The anatomy of a DQG certificate for the chloromethyl cation (H₂CCl⁺), (12e, 10o)

The model geometry is planar C2v, with these bond lengths in Å: C–Cl 1.59; each C–H 1.10. Angle: H1–C–H2 121°. H is the Coulomb Hamiltonian of 12 electrons in the 10 natural orbitals of a ¹A₁ CASSCF/cc-pVDZ solution, with 6 inner orbitals (4 a₁, 1 b₁, 1 b₂) kept full. This finite model is defined by its integrals in double precision, and its lower bounds say nothing about the continuum.

Orbitals (C2v labels; main atomic weights):
1 (b₂): Cl 3p
2 (a₁): Cl 3s
3 (a₁): σ(C–H); C 2s 49%, H 1s 36%
4 (b₂): σ(C–H); C 2p 60%, H 1s 38%
5 (a₁): σ(C–Cl); Cl 3p 57%, C 2p 34%
6 (b₁): π(C–Cl); Cl 3p 75%, C 2p 24%
7 (b₁): π*(C–Cl); C 2p 70%, Cl 3p 24%
8 (a₁): σ*(C–Cl); Cl 3p 37%, C 2p 26%, C 2s 20%
9 (b₂): σ*(C–H); H 1s 59%, C 2p 35%
10 (a₁): σ*(C–H); H 1s 55%, C 2s 21%

The determinant Φ with occupations |2222220000⟩ lies at −498.1719 hartree. E is H's lowest singlet eigenvalue, in millihartree (mEh) from there, and −E will be called the correlation energy. Which spin and symmetry blocks of the D, Q and G conditions carry the lower bound, and which squares hold its slack?

Energy bounds are rounded outwards (lower ones down, upper ones up). The gaps and percentages that follow come from the printed numbers, except the channels' shares in Φ and Ψ, which are rounded to add up to 100%.

⟨H⟩ is linear in the one- and two-electron density matrices (the moments), so its minimum under conditions that every state obeys is a lower bound, here certified in interval arithmetic. The minimizing moments are called the optimum. With annihilators a, occupations n = a†a and their total N, ⟨B†B⟩ ≥ 0 for any linear combination B of monomials aa (D), a†a† (Q) or a†a (G). For aaa (T1) or a†aa (T2), the three-electron terms cancel in ⟨B†B + BB†⟩ ≥ 0. T2′ is ⟨B†B + CC†⟩ ≥ 0, where C is of type a†aa and B adds single annihilators to it. The moments are spin-invariant, and obey the sum rules ⟨X(N − 12)⟩ = ⟨XS_z⟩ = 0 for X = 1 or a†a. So the 12 electrons form 21 singlet and 45 triplet pairs, and the 8 holes 10 and 18. The singlet operators are P(p,q) = (a_p↑a_q↓ + a_q↑a_p↓)/√2, P(p,p) = a_p↑a_p↓ and C(p,q) = (a†_p↑a_q↑ + a†_p↓a_q↓)/√2, and the triplets are represented by R(p,q) = a_p↑a_q↑ and M(p,q) = a†_p↑a_q↓. Each condition thus splits into a singlet and a triplet channel, which are matrices with a row for each operator.

Full CI (3,644 ¹A₁ functions) gives a state Ψ with the leading weights |2222220000⟩ 0.939, |2222202000⟩ 0.015, |2222111100⟩ 0.013, |2211220011⟩ 0.0055, |2222020200⟩ 0.0046, |2220220020⟩ 0.0040 and occupations 1.998, 1.998, 1.981, 1.977, 1.969, 1.951, 0.054, 0.031, 0.021, 0.019. Ψ proves E ≤ −101.492 and is numerically exact, so a lower bound's gap to that is its own slack. DQG gives E ≥ −119.20 in 0.5 s, a gap of 17.708 mEh, or 17% of the correlation energy.

The multipliers found write H − L = Σ w B†B, with L the bound and w ≥ 0 in mEh, up to the sum rules and the spin average. So in Φ the squares add up to −L = 119.2 mEh. These are the largest, with the leading terms of each normalized B (all such details are uncertified).
block | terms of B that annihilate Φ | its other terms | w | ⟨B†B⟩ in Φ | product
G singlet A₁ | 0.54 C(5,8) + 0.34 C(6,7) + 0.27 C(3,10) + … | 0.25 C(3,3) + 0.23 C(4,4) − 0.18 C(1,1) + 0.13 C(7,6) − 0.11 C(2,2) + … | 1510 | 0.035 | 52.9
G singlet A₁ | 0.62 C(4,9) − 0.48 C(3,10) + 0.25 C(10,10) + … | 0.22 C(4,4) − 0.17 C(5,5) + 0.16 C(3,3) + 0.08 C(9,4) − 0.07 C(2,2) + … | 1001 | 0.012 | 12.0
Q singlet A₁ | 0.81 P†(3,3) + 0.40 P†(4,4) − 0.23 P†(2,8) + … | 0.09 P†(7,7) + 0.06 P†(10,10) + 0.06 P†(9,9) + 0.03 P†(8,8) − 0.02 P†(8,10) | 325 | 0.016 | 5.20
G triplet A₁ | 0.65 M(4,9) − 0.52 M(3,10) − 0.24 M(2,8) + … | −0.07 M(9,4) + 0.06 M(10,3) − 0.04 M(10,5) + 0.02 M(7,6) + … | 515 | 0.010 | 5.15
That is 63% of the sum.

In Ψ they add up to the gap, and the bound would be exact if every B annihilated Ψ. These are the largest there.
block | terms of B that annihilate Φ | its other terms | w | ⟨B†B⟩ in Ψ | product
G singlet A₁ | 0.54 C(5,8) + 0.34 C(6,7) + 0.27 C(3,10) + … | 0.25 C(3,3) + 0.23 C(4,4) − 0.18 C(1,1) + 0.13 C(7,6) − 0.11 C(2,2) + … | 1510 | 0.00079 | 1.19
G singlet B₁ | 0.56 C(3,7) + 0.53 C(5,7) + 0.41 C(6,8) + … | 0.07 C(7,3) + 0.02 C(10,6) + … | 365 | 0.0030 | 1.10
G singlet A₁ | 0.62 C(4,9) − 0.48 C(3,10) + 0.25 C(10,10) + … | 0.22 C(4,4) − 0.17 C(5,5) + 0.16 C(3,3) + 0.08 C(9,4) − 0.07 C(2,2) + … | 1001 | 0.00084 | 0.841
G singlet A₁ | 0.52 C(5,8) − 0.43 C(3,10) − 0.32 C(2,5) + … | −0.23 C(3,3) + 0.17 C(2,2) − 0.16 C(4,4) + 0.15 C(5,5) + 0.06 C(7,6) + … | 564 | 0.0015 | 0.846
That is 22% of the sum.

Each channel's share of those two sums, over all its squares before rounding, and the bound without it:
channel | rows | in Φ | in Ψ | E ≥ without it | factor on the gap
D singlet | 55 | 5% | 5% | −122.3 | ×1.18
D triplet | 45 | < 1% | 5% | −120.07 | ×1.05
Q singlet | 55 | 14% | 13% | −131.5 | ×1.69
Q triplet | 45 | 1% | 7% | −120.75 | ×1.09
G singlet | 100 | 66% | 52% | −535 | ×24.5
G triplet | 100 | 14% | 18% | −129.2 | ×1.56

Without the G singlet, the optimum violates G, for example on orbitals 5 [σ(C–Cl)], 6 [π(C–Cl)], 7 [π*(C–Cl)] and 8 [σ*(C–Cl)]. Take B₁ = a†₇↑a₆↑, B₂ = a†₅↑a₈↑ and B₃ = a†₅↓a₈↓.
rounded mean of | Ψ | optimum
B₁†B₁ = n₆↑(1−n₇↑) = n₆↑ − n₆↑n₇↑ | 0.972 | 0.857
B₂†B₂ = (1−n₅↑)n₈↑ = n₈↑ − n₅↑n₈↑ | 0.013 | 0.085
B₃†B₃ = (1−n₅↓)n₈↓ = n₈↓ − n₅↓n₈↓ | 0.013 | 0.085
B₁†B₂ = a†₆↑a₇↑a†₅↑a₈↑ = −a†₅↑a†₆↑a₈↑a₇↑ | −0.050 | −0.263
B₁†B₃ = a†₆↑a₇↑a†₅↓a₈↓ = −a†₅↓a†₆↑a₈↓a₇↑ | −0.062 | −0.257
B₂†B₃ = a†₈↑a₅↑a†₅↓a₈↓ = −a†₅↓a†₈↑a₈↓a₅↑ | 0.007 | 0.000
For B = B₁ + 2B₂ + 2B₃, the last column gives ⟨B†B⟩ = 0.857 + 4×0.085 + 4×0.085 − 4×0.263 − 4×0.257 + 8×0.000 = −0.543, against 0.684 in Ψ.

Without the Q singlet, the optimum violates Q, for example on orbitals 6 [π(C–Cl)] and 7 [π*(C–Cl)]. Take B₁ = a†₇↑a†₇↓ and B₂ = a†₆↑a†₆↓.
rounded mean of | Ψ | optimum
B₁†B₁ = (1−n₇↑)(1−n₇↓) = 1 − n₇↑ − n₇↓ + n₇↑n₇↓ | 0.965 | 0.949
B₂†B₂ = (1−n₆↑)(1−n₆↓) = 1 − n₆↑ − n₆↓ + n₆↑n₆↓ | 0.016 | 0.011
B₁†B₂ = a₇↓a₇↑a†₆↑a†₆↓ = a†₆↑a†₆↓a₇↓a₇↑ | −0.121 | −0.143
In the last column the cross term's size exceeds the Cauchy–Schwarz limit √(0.949×0.011) = 0.102. For B = B₁ + 5B₂, ⟨B†B⟩ = 0.949 + 25×0.011 − 10×0.143 = −0.206, against 0.155 in Ψ.

Without the G triplet, the optimum violates G, for example on orbitals 5 [σ(C–Cl)] and 8 [σ*(C–Cl)]. Take B₁ = a†₅↑a₅↓ and B₂ = a†₈↑a₈↓.
rounded mean of | Ψ | optimum
B₁†B₁ = (1−n₅↑)n₅↓ = n₅↓ − n₅↑n₅↓ | 0.0093 | 0.0084
B₂†B₂ = (1−n₈↑)n₈↓ = n₈↓ − n₈↑n₈↓ | 0.0090 | 0.0049
B₁†B₂ = a†₅↓a₅↑a†₈↑a₈↓ = a†₅↓a†₈↑a₈↓a₅↑ | −0.0074 | −0.0093
In the last column the cross term's size exceeds the Cauchy–Schwarz limit √(0.0084×0.0049) = 0.0064. For B = B₁ + B₂, ⟨B†B⟩ = 0.0084 + 0.0049 − 2×0.0093 = −0.0053, against 0.0035 in Ψ.

Without the D singlet, the optimum violates D, for example on orbitals 6 [π(C–Cl)], 7 [π*(C–Cl)] and 9 [σ*(C–H)]. Take B₁ = a₆↓a₆↑, B₂ = a₇↓a₇↑ and B₃ = a₉↓a₉↑.
rounded mean of | Ψ | optimum
B₁†B₁ = n₆↑n₆↓ | 0.9670 | 0.9625
B₂†B₂ = n₇↑n₇↓ | 0.0186 | 0.0238
B₃†B₃ = n₉↑n₉↓ | 0.0050 | 0.0040
B₁†B₂ = a†₆↑a†₆↓a₇↓a₇↑ | −0.1215 | −0.1341
B₁†B₃ = a†₆↑a†₆↓a₉↓a₉↑ | −0.0007 | −0.0016
B₂†B₃ = a†₇↑a†₇↓a₉↓a₉↑ | 0.0014 | −0.0086
For B = B₁ + 6B₂ + 6B₃, the last column gives ⟨B†B⟩ = 0.9625 + 36×0.0238 + 36×0.0040 − 12×0.1341 − 12×0.0016 − 72×0.0086 = −0.2843, against 0.4510 in Ψ.

Without the Q triplet, the optimum violates Q, for example on orbitals 1 [Cl 3p] and 6 [π(C–Cl)]. For B = a†₁↑a†₆↑, B†B = (1−n₁↑)(1−n₆↑) = 1 − n₁↑ − n₆↑ + n₁↑n₆↑ has the rounded mean 0.000 in Ψ, but −0.002 in that optimum.

Dropping a single symmetry block of G gives these lower bounds, and factors on the gap.
symmetry | rows | singlet | triplet
A₁ | 38 | −530 (×24.2) | −128.3 (×1.51)
A₂ | 12 | −119.38 (×1.01) | −119.23 (×1.00)
B₁ | 20 | −123.5 (×1.24) | −119.45 (×1.01)
B₂ | 30 | −126.9 (×1.43) | −120.42 (×1.07)

Adding three-index channels to DQG, one at a time:
added | rows | E ≥ | gap closed | seconds
T1 doublet | 330 | −108.51 | 60% | 1.1
T1 quartet | 120 | −116.13 | 17% | 0.6
T2′ doublet | 1010 | −101.969 | 97% | 7.5
T2′ quartet | 450 | −107.89 | 64% | 1.3
all four | 1910 | −101.969 | 97% | 9.6